The low levels of He₆H₁₃²⁴⁺ as a centred octahedron with a larger concentric cuboctahedron

Nucleus 1 (charge 1) is at the origin; nuclei 2–7 (charge 2) are 1.2 from the origin along ±x, ±y and ±z; nuclei 8–19 (charge 1) are 1.8 from the origin along the permutations of (±1,±1,0). They are held fixed. An electron in ℝ³, at distances r₁, …, r₁₉ from them, has H = −½Δ − 1/r₁ − 2/r₂ − … − 2/r₇ − 1/r₈ − … − 1/r₁₉ in atomic units. Which levels lie below −12.005, and in what order?

Bounds are rounded outwards (lower ones down, upper ones up). Gaps come from the printed bounds.

The point group Oh makes the sites within {2–7} and {8–19} equivalent. Its 10 symmetry sectors are named here by a function that belongs to each, about the centroid, (s) being the invariant one; (x²−y²) is 2-fold, and (x,y,z), (xy) and (z(x²−y²)) are 3-fold. The second level of (s) is called 2(s). One s orbital on each of the 19 sites spans 3×(s), 2×(x,y,z), (xy), 2×(x²−y²) and (z(x²−y²)).

The table gives the distances Rᵢⱼ and, from their unrounded values, the potential of the other charges Zⱼ and ⟨H⟩ (rounded up) in each nucleus's own 1s orbital.
site | to 1 | to 2–7 | to 8–19 | Σ Zⱼ/Rᵢⱼ | 1s energy
1 | – | 1.2 (×6) | 1.8 (×12) | 16.7 | −14.6
2 | 1.2 | 1.70 (×4), 2.4 | 1.27 (×4), 2.16 (×4), 2.78 (×4) | 12.8 | −14.6
8 | 1.8 | 1.27 (×2), 2.16 (×2), 2.78 (×2) | 1.8 (×4), 2.55 (×2), 3.12 (×4), 3.6 | 11.5 | −11.1

By Birman–Schwinger, the levels below −(4.9)²/2 are as many as the eigenvalues above 4.9 of Σ ZᵢPᵢₙ/n, where Zᵢ is site i's charge and Pᵢₙ projects on its shell n of Sturmians (hydrogen orbitals with exponent 4.9) in the inner product of −½Δ + 12.005. Past shell N, replacing 1/n by 0 can only lower that count, and by 1/(N+1) only raise it. The larger count is finite once 25/(N+1) < 4.9, from N = 5 on. Interval arithmetic gives these numbers of levels in each sector, and of states in all:
N | (s) | (x,y,z) | (xy) | (x²−y²) | others | states | time
2 | ≥0 | ≥0 | ≥0 | ≥0 | ≥0 | ≥0 | 10 ms
3 | ≥0 | ≥0 | ≥0 | ≥0 | ≥0 | ≥0 | 10 ms
4 | ≥0 | ≥0 | ≥0 | ≥0 | ≥0 | ≥0 | 10 ms
6 | 1–3 | 1–2 | 0–1 | 0–1 | 0–1 | 4–17 | 90 ms
8 | 2 | 1 | 0–1 | 1 | 0 | 7–10 | 0.2 s
12 | 2 | 1 | 1 | 1 | 0 | 10 | 2.7 s
So exactly 10 states, not counting spin, lie below −12.005.

Moving the exponent from 4.9 until a count changes encloses each level E.
level | N=4 (0.2 s) | N=8 (0.5 s) | N=13 (3.1 s) | functions | last gap/(−E)
1(s) | [−22.0, −11.2] | [−16.84, −16.52] | [−16.775, −16.747] | 443 | 0.2%
2(s) | [−18.5, −6.6] | [−13.5, −12.4] | [−13.328, −13.272] | 443 | 0.4%
1(x,y,z) | [−21.9, −8.8] | [−15.24, −14.43] | [−15.085, −15.020] | 1081 | 0.4%
1(xy) | [−17.2, −6.2] | [−12.65, −11.78] | [−12.586, −12.574] | 975 | 0.1%
1(x²−y²) | [−21.9, −7.0] | [−14.4, −12.8] | [−14.07, −13.93] | 752 | 1%
Of 9 pairs of levels in different sectors, these columns order 0, 7 and 9. N = 13 proves 1(s) < 1(x,y,z) < 1(x²−y²) < 2(s) < 1(xy).

The first excitation, to 1(x,y,z), costs between 1.66 and 1.76.

With all lengths times 0.5, N = 13 gives 1(s) in [−31.071, −31.055], 1(x,y,z) in [−25.975, −25.950], 1(x²−y²) in [−21.792, −21.742], 2(s) in [−21.002, −20.990] and 1(xy) in [−20.2809, −20.2723]. So these levels have the same order at both sizes.